Bounds on the magnetization curve of the spin-1 Heisenberg antiferromagnet on the kagome lattice with centred hexagons, J = (1, 1/3)

Spins 1 sit on the infinite kagome lattice with centred hexagons. Its 2D cell has four sites (A1 to A3, B), and A2(0,1) is A2 shifted by (0,1) cells. Each cell's twelve bonds form two symmetry classes:
class 1, J₁ = 1: A1–A2, A1–A2(0,1), A1–A3, A1–A3(−1,1), A2–A3, A2–A3(−1,0) (making a connected net)
class 2, J₂ = 1/3: A1–B, A1–B(−1,0), A2–B(−1,0), A2–B(0,−1), A3–B, A3–B(0,−1) (spokes, making a connected net)
H = Σ J Sᵢ·Sⱼ − h Σ Sᶻᵢ counts each bond once, with ħ = 1. Bound the ground-state energy per site e at every h ≥ 0, and the field h* at which all spins become polarized.

Decimal bounds and ranges are rounded outwards (lower ends down, upper ends up). Gaps come from the rounded bounds.

Let c₁, c₂ be the mean of ⟨S·S⟩ over each class, and m that of ⟨Sᶻ⟩, which by site letter is m = (3/4)m(A) + (1/4)m(B). Then e = (3/2)c₁ + (1/2)c₂ − hm. A piece with total spin T has Tᶻ ≤ T, so any rising line under its levels, plotted against T, is an operator inequality in Tᶻ. Averaged over the piece's symmetry copies, it holds for these means in any state. S₁, S₂, … are a piece's spins as listed, and a sum of spins shares its letter with its quantum number.

The bond A1–A2 has levels −2, −1, 1 at T = 0, 1, 2, so c₁ ≥ max[−2, 2m(A) − 2, 4m(A) − 3].
The bond A1–B likewise gives c₂ ≥ max[−2, m(A) + m(B) − 2, 2m(A) + 2m(B) − 3].
(a) On the triangle {A1, A2, A3}, T = S₁+S₂+S₃ gives S₁·S₂ + S₁·S₃ + S₂·S₃ = (1/2)T(T+1) − 3. Its lowest level for each T is −3, −2, 0, 3 at T = 0, 1, 2, 3, and Tᶻ averages to 3m(A). So
  3c₁ ≥ max[−3, 3m(A) − 3, 6m(A) − 4, 9m(A) − 6].
(b) The triangle {A1, A3, B} has the levels of (a), and Tᶻ averages to 2m(A) + m(B). So
  c₁ + 2c₂ ≥ max[−3, 2m(A) + m(B) − 3, 4m(A) + 2m(B) − 4, 6m(A) + 3m(B) − 6].
(c) On the bow tie {A1, A2, A3, A2(0,1), A3(−1,1)}, K = S₂+S₃, L = S₄+S₅, M = K+L and T = S₁+M give 2S₁·M + S₄·S₅ + S₂·S₃ = T(T+1) − M(M+1) + (1/2)L(L+1) + (1/2)K(K+1) − 6. Its lowest level for each T is −7, −8, −8, −8, 0, 10 at T = 0, 1, 2, 3, 4, 5, and Tᶻ averages to 5m(A). So
  10c₁ ≥ max[−8, 40m(A) − 32, 50m(A) − 40].

Minimizing e under these, with c₁ ≤ 1, c₂ ≤ 1, |m(A)| ≤ 1 and |m(B)| ≤ 1, gives a broken line:
h | optimal c₁, c₂ | optimal m(A), m(B) | e ≥
0 to 1 | −4/5, −11/10 | 1/5, −2/5 | −7/4 − (1/20)h
1 to 2 | −4/5, −3/5 | 1/5, 3/5 | −3/2 − (3/10)h
2 to 3 | −4/5, −1/5 | 1/5, 1 | −13/10 − (2/5)h
3 to 14/3 | −2/3, 0 | 1/3, 1 | −1 − (1/2)h
14/3 to 16/3 | −1/3, 1/6 | 1/2, 1 | −5/12 − (5/8)h
16/3 to 7 | 0, 1/2 | 2/3, 1 | 1/4 − (3/4)h
above 7 | 1, 1 | 1, 1 | 2 − h
As e is concave in h, and its slope is at least −1, only the corners need proof, each by a positive combination of the inequalities. For example:
  h = 0: e = (1/4)(c₁ + 2c₂) + (5/4)c₁ ≥ −3/4 − 1 = −7/4
  h = 3: e = (1/4)(−m(B)) + (5/4)(c₁ − m(A)) + (1/4)(c₁ + 2c₂ − 4m(A) − 2m(B)) ≥ −1/4 − 5/4 − 1 = −5/2
  h = 7: e = (−m(B)) + (5/4)(c₁ − 3m(A)) + (1/4)(c₁ + 2c₂ − 6m(A) − 3m(B)) ≥ −1 − 5/2 − 3/2 = −5

Trial states give upper bounds. In the cone state the spins have azimuth 0° at A1, 120° at A2, 240° at A3, 120° at B, advancing by 240° and 120° per cell along the axes, and one polar angle θ. So e ≤ −sin²θ + 2 cos²θ − h cos θ, which is least at cos θ = (1/6)h, up to 1.
State 1 has A1 down and the rest up: c₁ = −1/3, c₂ = 1/3 and m = 1/2, so e ≤ −1/3 − (1/2)h.
State 2 has all spins up: c₁ = 1, c₂ = 1 and m = 1, so e ≤ 2 − h.

The pieces are added one at a time below. Gaps are relative to 1.000, the size of the trial energy at h = 0. The last column is what the inequalities allow once e is at most the trial energy, before that is rounded.
h | e ≥ from bonds | with (a) | with (b) | with (c) | e ≤ | gap | m over its saturated value
0 | −4.000 | −2.500 | −2.000 | −1.750 | −1.000 (cone) | 75% | ≤ 0.50
1 | −4.000 | −2.500 | −2.000 | −1.800 | −1.083 (cone) | 72% | ≤ 0.62
2 | −4.000 | −2.500 | −2.250 | −2.100 | −1.333 (state 1) | 77% | ≤ 0.73
3 | −4.250 | −2.750 | −2.500 | −2.500 | −1.833 (state 1) | 67% | 0.02 to 0.80
4 | −4.500 | −3.167 | −3.000 | −3.000 | −2.333 (state 1) | 67% | 0.17 to 0.89
5 | −4.750 | −3.667 | −3.542 | −3.542 | −3.083 (cone) | 46% | 0.32 to 0.96
6 | −5.250 | −4.334 | −4.250 | −4.250 | −4.000 (state 2) | 25% | 0.50 to 1.00

Above h = 7 the lower bound equals the polarized state's energy, so h* ≤ 7. The cone is lower than that state up to h = 6. Small tilts εu, with u = −1, 1, 0, 0 on A1, A2, A3, B, do better. As Σ(uᵢ − uⱼ)² is 12 and 4 by class, they change a cell's energy by ε²/2 times hΣSᵢuᵢ² − ΣJSᵢSⱼ(uᵢ − uⱼ)² = 2h − 40/3, which is negative for h < 20/3. So 6.666 ≤ h* ≤ 7.000.